Order of two Bloch levels at Γ in a tetragonal lattice with space group P4̄2₁c

A particle in the infinite continuum has H = −∇² + V, with

V = −1.5 C₁ + 1.5 C₂ + 0.8 C₃
C₁ = cos x cos z + cos y cos z
C₂ = sin 2x sin y − sin x sin 2y
C₃ = cos 2x sin z − cos 2y sin z

The coordinates are the phases bᵢ·r of the cell's reciprocal basis, so ∇² = ∂x² + ∂y² + 1.5∂z², with energies in units of ħ²b₁²/2m. Reciprocal vectors G = (h, j, l) have integer entries, and |G|² = h² + j² + 1.5l².

At Bloch vector k = (0, 0, 0), sector A is odd under (x, y, z) → (−y + π, −x + π, z + π) and (−x, −y, z). Sector B is even under (−y + π, −x + π, z + π), and odd under (−x + π, y + π, −z + π). Bound their lowest levels, E_A and E_B, and Δ = E_B − E_A.

Bounds are rounded outwards (lower ones down, upper ones up). Percentages, and bounds on Δ for this V, come from the printed numbers.

Term by term V ≥ −(1.5×2 + 1.5×2 + 0.8×2) = −7.6, and subdividing the cell proves V ≥ v = −3.1.

Sector A has symmetrized waves of kinetic energy 1, 2, 2.5, …, of which 19 are needed.

function | kinetic energy t | mean square
f₁ = sin x − sin y | 1 | 1
f₂ = sin(x + y) | 2 | 1/2
f₃ = sin x sin z + sin y sin z | 2.5 | 1/2
f₄ = sin x cos z + sin y cos z | 2.5 | 1/2
f₅ = sin(x − y) sin z | 3.5 | 1/4
f₆ = sin(x − y) cos z | 3.5 | 1/4
f₇ = sin 2x + sin 2y | 4 | 1
f₈ = sin(2x − y) + sin(x − 2y) | 5 | 1
f₉ = sin 2x cos z − sin 2y cos z | 5.5 | 1/2
f₁₀ = sin(2x + y) sin z + sin(x + 2y) sin z | 6.5 | 1/2
f₁₁ = sin(2x + y) cos z + sin(x + 2y) cos z | 6.5 | 1/2
f₁₂ = sin(2x − y) sin z − sin(x − 2y) sin z | 6.5 | 1/2
f₁₃ = sin(2x + 2y) | 8 | 1/2
f₁₄ = sin 3x − sin 3y | 9 | 1
f₁₅ = sin(3x + y) + sin(x + 3y) | 10 | 1
f₁₆ = sin(3x − y) − sin(x − 3y) | 10 | 1
f₁₇ = sin 3x sin z + sin 3y sin z | 10.5 | 1/2
f₁₈ = sin(3x + y) sin z − sin(x + 3y) sin z | 11.5 | 1/2
f₁₉ = sin(3x + 2y) − sin(2x + 3y) | 13 | 1

C₁f₁ = f₆ + (1/2) f₉
C₂f₁ = (1/2) f₂ − (1/2) f₇ + (1/2) f₁₃ − (1/4) f₁₅ + (1/4) f₁₆
C₃f₁ = −(1/2) f₃ − (1/2) f₁₀ + (1/2) f₁₂ + (1/2) f₁₇
Vf₁ = 0.75 f₂ − 0.4 f₃ − 1.5 f₆ − 0.75 f₇ − 0.75 f₉ − 0.4 f₁₀ + 0.4 f₁₂ + 0.75 f₁₃ − 0.375 f₁₅ + 0.375 f₁₆ + 0.4 f₁₇
C₁f₂ = (1/2) f₄ + (1/2) f₁₁
C₂f₂ = (1/4) f₁ − (1/4) f₈ + (1/4) f₁₄ − (1/4) f₁₉
C₃f₂ = −f₅ + (1/2) f₁₈
Vf₂ = 0.375 f₁ − 0.75 f₄ − 0.8 f₅ − 0.375 f₈ − 0.75 f₁₁ + 0.375 f₁₄ + 0.4 f₁₈ − 0.375 f₁₉

So f₁ has energy θ = 1, and squared couplings (after normalization) w₂ = 0.75²/2 = 0.28125, w₃ = 0.4²/2 = 0.08, w₆ = 1.5²/4 = 0.5625, w₇ = 0.75² = 0.5625, w₉ = 0.75²/2 = 0.28125, w₁₀ = 0.4²/2 = 0.08, w₁₂ = 0.4²/2 = 0.08, w₁₃ = 0.75²/2 = 0.28125, w₁₅ = 0.375² = 0.140625, w₁₆ = 0.375² = 0.140625 and w₁₇ = 0.4²/2 = 0.08. Orthogonal to f₁ and f₂, H ≥ t + v ≥ 2.5 − 3.1 = −0.6. So E = −0.9 is a lower bound if the Schur complement of H − E on f₁ and f₂ is nonnegative. Each other function lowers that by at most the product of its couplings over t + v − E, which leaves [[a, b], [b, c]], with
a = 1.9 − 0.08/0.3 − 0.5625/1.3 − 0.5625/1.8 − 0.28125/3.3 − 0.16/4.3 − 0.28125/5.8 − 0.28125/7.8 − 0.08/8.3 ≥ 0.671
c = 1.45 − 0.28125/0.3 − 0.16/1.3 − 0.140625/2.8 − 0.28125/4.3 − 0.140625/6.8 − 0.08/9.3 − 0.140625/10.8 ≥ 0.231
b = 0.375
As a > 0 and ac ≥ b², E_A ≥ −0.9. From above, f₁ + u f₂ has energy (1 + 0.75 u + u²)/(1 + 0.5 u²), and u = −0.61 gives E_A ≤ 0.78.

Sector B starts at t = 1, 2, 2.5, …, of which 13 are needed.

function | t | mean square
g₁ = cos x − cos y | 1 | 1
g₂ = sin x sin y | 2 | 1/4
g₃ = cos x sin z + cos y sin z | 2.5 | 1/2
g₄ = cos 2x cos y − cos x cos 2y | 5 | 1/2
g₅ = cos 2x cos z − cos 2y cos z | 5.5 | 1/2
g₆ = sin 2x sin y cos z + sin x sin 2y cos z | 6.5 | 1/4
g₇ = cos 2x cos y sin z + cos x cos 2y sin z | 6.5 | 1/4
g₈ = sin 2x sin 2y | 8 | 1/4
g₉ = cos 3x − cos 3y | 9 | 1
g₁₀ = sin 3x sin y + sin x sin 3y | 10 | 1/2
g₁₁ = cos 3x sin z + cos 3y sin z | 10.5 | 1/2
g₁₂ = sin 3x sin y sin z − sin x sin 3y sin z | 11.5 | 1/4
g₁₃ = cos 3x cos 2y − cos 2x cos 3y | 13 | 1/2

C₁g₁ = (1/2) g₅
C₂g₁ = g₂ − g₈ + (1/2) g₁₀
C₃g₁ = (1/2) g₃ − g₇ + (1/2) g₁₁
Vg₁ = 1.5 g₂ + 0.4 g₃ − 0.75 g₅ − 0.8 g₇ − 1.5 g₈ + 0.75 g₁₀ + 0.4 g₁₁
C₁g₂ = (1/2) g₆
C₂g₂ = (1/4) g₁ + (1/4) g₄ − (1/4) g₉ + (1/4) g₁₃
C₃g₂ = (1/2) g₁₂
Vg₂ = 0.375 g₁ + 0.375 g₄ − 0.75 g₆ − 0.375 g₉ + 0.4 g₁₂ + 0.375 g₁₃

Here θ = 1, and w₂ = 1.5²/4 = 0.5625, w₃ = 0.4²/2 = 0.08, w₅ = 0.75²/2 = 0.28125, w₇ = 0.8²/4 = 0.16, w₈ = 1.5²/4 = 0.5625, w₁₀ = 0.75²/2 = 0.28125 and w₁₁ = 0.4²/2 = 0.08. Keeping g₁ and g₂, with E = −0.67 below 2.5 − 3.1:
a = 1.67 − 0.08/0.07 − 0.28125/3.07 − 0.16/4.07 − 0.5625/5.57 − 0.28125/7.57 − 0.08/8.07 ≥ 0.248
c = 0.6675 − 0.0703125/2.57 − 0.140625/4.07 − 0.140625/6.57 − 0.04/9.07 − 0.0703125/10.57 ≥ 0.573
b = 0.375
As a > 0 and ac ≥ b², E_B ≥ −0.67. From above, g₁ + u g₂ has energy (1 + 0.75 u + 0.5 u²)/(1 + 0.25 u²), and u = −1.1 gives E_B ≤ 0.60.

So far −1.45 ≤ Δ ≤ 1.5, which leaves the order open. Now let P project on a sector's n functions of least kinetic energy, listed above or not. Ritz's upper bound ignores the rest. Schur's lower bound keeps the couplings to them, but lowers V to −3.1 among them. Aronszajn's lowers W = V + 3.1 ≥ 0 to WP(PWP)⁻¹PW, and also bounds the second level, which Temple's inequality needs.

sector | n | Ritz (upper) | Schur | Aronszajn | Temple | (upper − best lower)/splitting | time
A | 1 | 1.00 | −1.31 | −1.15 | no bound | 2876% | 4 ms
A | 4 | 0.68 | −0.51 | −0.22 | no bound | 1204% | 4 ms
A | 9 | 0.44 | 0.12 | 0.17 | −1.86 | 361% | 5 ms
A | 20 | 0.310 | 0.240 | 0.244 | −0.408 | 88% | 6 ms
A | 47 | 0.2621 | 0.2585 | 0.2587 | 0.1990 | 4.5% | 12 ms
A | 104 | 0.25927 | 0.25915 | 0.25915 | 0.25586 | 0.16% | 36 ms
A | 230 | 0.25916646 | 0.25916592 | 0.25916593 | 0.25913884 | 0.00071% | 0.1 s
B | 1 | 1.00 | −1.38 | −1.19 | no bound | 2930% | 4 ms
B | 3 | 0.57 | 0.16 | 0.22 | −0.97 | 468% | 4 ms
B | 8 | 0.44 | 0.28 | 0.29 | −0.17 | 201% | 4 ms
B | 18 | 0.350 | 0.328 | 0.330 | 0.239 | 27% | 5 ms
B | 40 | 0.33456 | 0.33381 | 0.33383 | 0.32573 | 0.98% | 8 ms
B | 89 | 0.3339142 | 0.3339109 | 0.3339109 | 0.3338465 | 0.0044% | 19 ms
B | 196 | 0.33391115 | 0.33391114 | 0.33391113 | 0.33391105 | 1.3×10⁻⁵% | 73 ms

Hence 0.07474468 ≤ Δ ≤ 0.07474522, and A is lower. Among all the levels at this k (uncertified), E_A is shared by bands 3 and 4 and E_B is band 5.

First-order perturbation theory gives Δ = 0, missing the splitting. Second order gives 1 − 0.28125/1 − 0.08/1.5 − 0.5625/2.5 − 0.5625/3 − 0.28125/4.5 − 0.16/5.5 − 0.28125/7 − 0.28125/9 − 0.08/9.5 ≈ 0.0815 for A, which is provably too low, by about 238% of |Δ|. For B it gives 1 − 0.5625/1 − 0.08/1.5 − 0.28125/4.5 − 0.16/5.5 − 0.5625/7 − 0.28125/9 − 0.08/9.5 ≈ 0.1725, which is provably too low, by about 216% of |Δ|.

With λV in place of V, the two unrounded second-order sums predict Δ ≈ 0.09107 λ².

λ | predicted | certified Δ
−1 | 0.0911 | [0.0747, 0.0748]
0.25 | 0.00569 | [0.00567, 0.00568]
0.5 | 0.0228 | [0.0221, 0.0222]
1 | 0.0911 | [0.0747, 0.0748]
2 | 0.364 | [0.174, 0.175]
4 | 1.46 | [0.253, 0.254]